A particle in a polyiamond of 42 triangles

·· ·· ▲A ·· ▲B ▼C ▲D ·· ▲E ▼F ·· ··
·· ·· ▼G ▲H ▼I ▲J ▼K ▲L ▼M ▲N ▼O ··
▲P ▼Q ▲R ▼S ▲T ▼U ▲V ▼W ▲X ▼Y ▲Z ▼a
·· ▲b ▼c ▲d ▼e ▲f ▼g ▲h ▼i ▲j ·· ··
·· ▼k ▲l ▼m ·· ▼n ▲o ▼p ·· ·· ·· ··

These equilateral triangles of side 1 are joined along their common edges. Bound the lowest eigenvalue λ₁ of the continuum −∇² with hard walls. Which corners limit the accuracy?

Bounds are rounded outwards (lower ones down, upper ones up), and the tabulated levels μ are rounded down. Gaps come from the printed bounds.

The area is 21√3/2, so Faber–Krahn gives λ₁ ≥ 0.9990. Along the three lattice directions, chord lengths ℓ are at most (6, 5, 5) in S and T; (5, 5, 5) in H, e and f; (6, 5, 4) in U, V and W. Each chord costs at least π²/ℓ², |∇ψ|² is 2/3 of the three squared derivatives' sum, and no triangle, listed or not, has a smaller Σ1/ℓ² than the first, so λ₁ ≥ (2π²/3)(1/36 + 1/25 + 1/25) ≥ 0.7091.

Crouzeix–Raviart functions are linear on each triangle and match only at edge midpoints. Their lowest level μ obeys μu = 16u − 4s, where s sums u over the other edges of an edge's two triangles. By Collatz–Wielandt, the largest s/u for any positive u on the 50 inner edges bounds μ from below:

edge | u | s | s/u ≤
AG | 10 | 34 | 3.400
BC | 15 | 37 + 16 = 53 | 3.534
BI | 37 | 15 + 54 + 68 = 137 | 3.703
CD | 16 | 15 + 42 = 57 | 3.563
DK | 42 | 16 + 72 + 68 = 156 | 3.715
EF | 9 | 30 | 3.334
EM | 30 | 9 + 59 + 41 = 109 | 3.634
GH | 34 | 10 + 54 + 61 = 125 | 3.677
HI | 54 | 37 + 34 + 61 + 68 = 200 | 3.704
HS | 61 | 34 + 54 + 57 + 80 = 225 | 3.689
IJ | 68 | 37 + 54 + 72 + 90 = 253 | 3.721
JK | 72 | 42 + 68 + 90 + 68 = 268 | 3.723
JU | 90 | 68 + 72 + 95 + 99 = 334 | 3.712
KL | 68 | 42 + 72 + 59 + 80 = 253 | 3.721
LM | 59 | 30 + 68 + 80 + 41 = 219 | 3.712
LW | 80 | 68 + 59 + 93 + 77 = 297 | 3.713
MN | 41 | 30 + 59 + 22 + 40 = 151 | 3.683
NO | 22 | 41 + 40 = 81 | 3.682
NY | 40 | 41 + 22 + 55 + 28 = 146 | 3.650
PQ | 8 | 29 | 3.625
QR | 29 | 8 + 57 + 42 = 107 | 3.690
RS | 57 | 61 + 29 + 42 + 80 = 212 | 3.720
Rc | 42 | 29 + 57 + 26 + 43 = 155 | 3.691
ST | 80 | 61 + 57 + 95 + 83 = 296 | 3.700
TU | 95 | 90 + 80 + 83 + 99 = 352 | 3.706
Te | 83 | 80 + 95 + 61 + 70 = 306 | 3.687
UV | 99 | 90 + 95 + 93 + 90 = 368 | 3.718
VW | 93 | 80 + 99 + 90 + 77 = 346 | 3.721
Vg | 90 | 99 + 93 + 73 + 68 = 333 | 3.700
WX | 77 | 80 + 93 + 55 + 58 = 286 | 3.715
XY | 55 | 40 + 77 + 58 + 28 = 203 | 3.691
Xi | 58 | 77 + 55 + 52 + 30 = 214 | 3.690
YZ | 28 | 40 + 55 + 8 = 103 | 3.679
Za | 8 | 28 | 3.500
bc | 26 | 42 + 9 + 43 = 94 | 3.616
bk | 9 | 26 + 6 = 32 | 3.556
cd | 43 | 42 + 26 + 61 + 31 = 160 | 3.721
de | 61 | 83 + 43 + 31 + 70 = 227 | 3.722
dm | 31 | 43 + 61 + 10 = 114 | 3.678
ef | 70 | 83 + 61 + 73 + 43 = 260 | 3.715
fg | 73 | 90 + 70 + 43 + 68 = 271 | 3.713
fn | 43 | 70 + 73 + 16 = 159 | 3.698
gh | 68 | 90 + 73 + 52 + 36 = 251 | 3.692
hi | 52 | 58 + 68 + 36 + 30 = 192 | 3.693
hp | 36 | 68 + 52 + 14 = 134 | 3.723
ij | 30 | 58 + 52 = 110 | 3.667
kl | 6 | 9 + 10 = 19 | 3.167
lm | 10 | 31 + 6 = 37 | 3.700
no | 16 | 43 + 14 = 57 | 3.563
op | 14 | 36 + 16 = 52 | 3.715

So μ ≥ 16 − 4×67/18 = 10/9, from JK and hp. Liu's bound 1/λ₁ ≤ 1/μ + (0.1893h)² allows for what such functions miss on triangles of side h. With h = 1 it gives λ₁ ≥ 1.068. From above, take a continuous piecewise linear ψ with these values on the lattice with h = 1/2, where dots lie on the wall:

             ·       ·   ·   ·       ·   ·   ·
           ·   ·   ·   3   3   ·   ·   0   ·
         ·   1   ·   6   8   7   ·   2   ·   ·   ·
           ·   3   8  12  13  11   7   5   2   ·
     ·   ·   ·   9  14  17  17  14   9   5   ·   ·   ·
   ·   0   2   7  13  18  19  17  13   7   2   0   ·
 ·   ·   ·   5  10  14  17  17  14   8   ·   ·   ·
       ·   3   6   8  11  13  12   8   3   ·
     ·   1   3   3   ·   7   8   6   ·   ·   ·
       ·   1   1   ·   ·   3   3   ·
         ·   ·   ·       ·   ·   ·

With Σψ² = 5295 and Σψψ′ = 14330 over neighbouring pairs, λ₁ ≤ 32(15885 − 14330)/(15885 + 14330) ≤ 1.647. On finer meshes, the same two methods give:

h | edges | μ | lower | upper | gap/upper | time
1/2 | 226 | 1.350 | 1.333 | 1.633 | 18% | 10 ms
1/4 | 956 | 1.42257 | 1.418 | 1.536 | 7.7% | 20 ms
1/8 | 3928 | 1.4532 | 1.452 | 1.501 | 3.3% | 60 ms
1/16 | 15920 | 1.466 | 1.465 | 1.486 | 1.4% | 0.6 s (also bounding λ₂ to λ₅)

The finest mesh also proves λ₂ ≥ ρ = 3.16. For a normalized trial state u of energy Λ < ρ and a field σ with div σ = −Λu, let η² = ∫|σ − ∇u|². Lehmann–Goerisch gives 1/λ₁ ≤ 1/Λ + ρη²/(Λ²(ρ − Λ)).

degree | triangles | η² | lower | upper Λ | gap/upper | time
2 | 168 | 0.0391 | 1.431 | 1.503 | 4.8% | 10 ms
4 | 168 | 0.0103 | 1.463 | 1.483 | 1.3% | 20 ms
2 | 388, graded | 0.00494 | 1.4709 | 1.4802 | 0.63% | 20 ms
4 | 608, graded | 4.76×10⁻⁵ | 1.475841 | 1.475931 | 0.0061% | 70 ms

At a corner of angle θ, ψ grows as r to the power 180°/θ. With degree 4 and no grading, the small triangles that touch singular corners hold these shares of η²:

corner shared by | angle | exponent | share
defmn | 300° | 3/5 | 25.2%
DEKLM | 300° | 3/5 | 22.1%
GHQRS | 300° | 3/5 | 15.8%
XYZij | 300° | 3/5 | 13.7%
ABGHI | 300° | 3/5 | 9.6%
PQRbc | 300° | 3/5 | 4.5%
EFMNO | 300° | 3/5 | 3.5%
NOYZa | 300° | 3/5 | 3.2%
the other twelve together | – | – | 2.1%

The rest of the mesh holds 0.3%.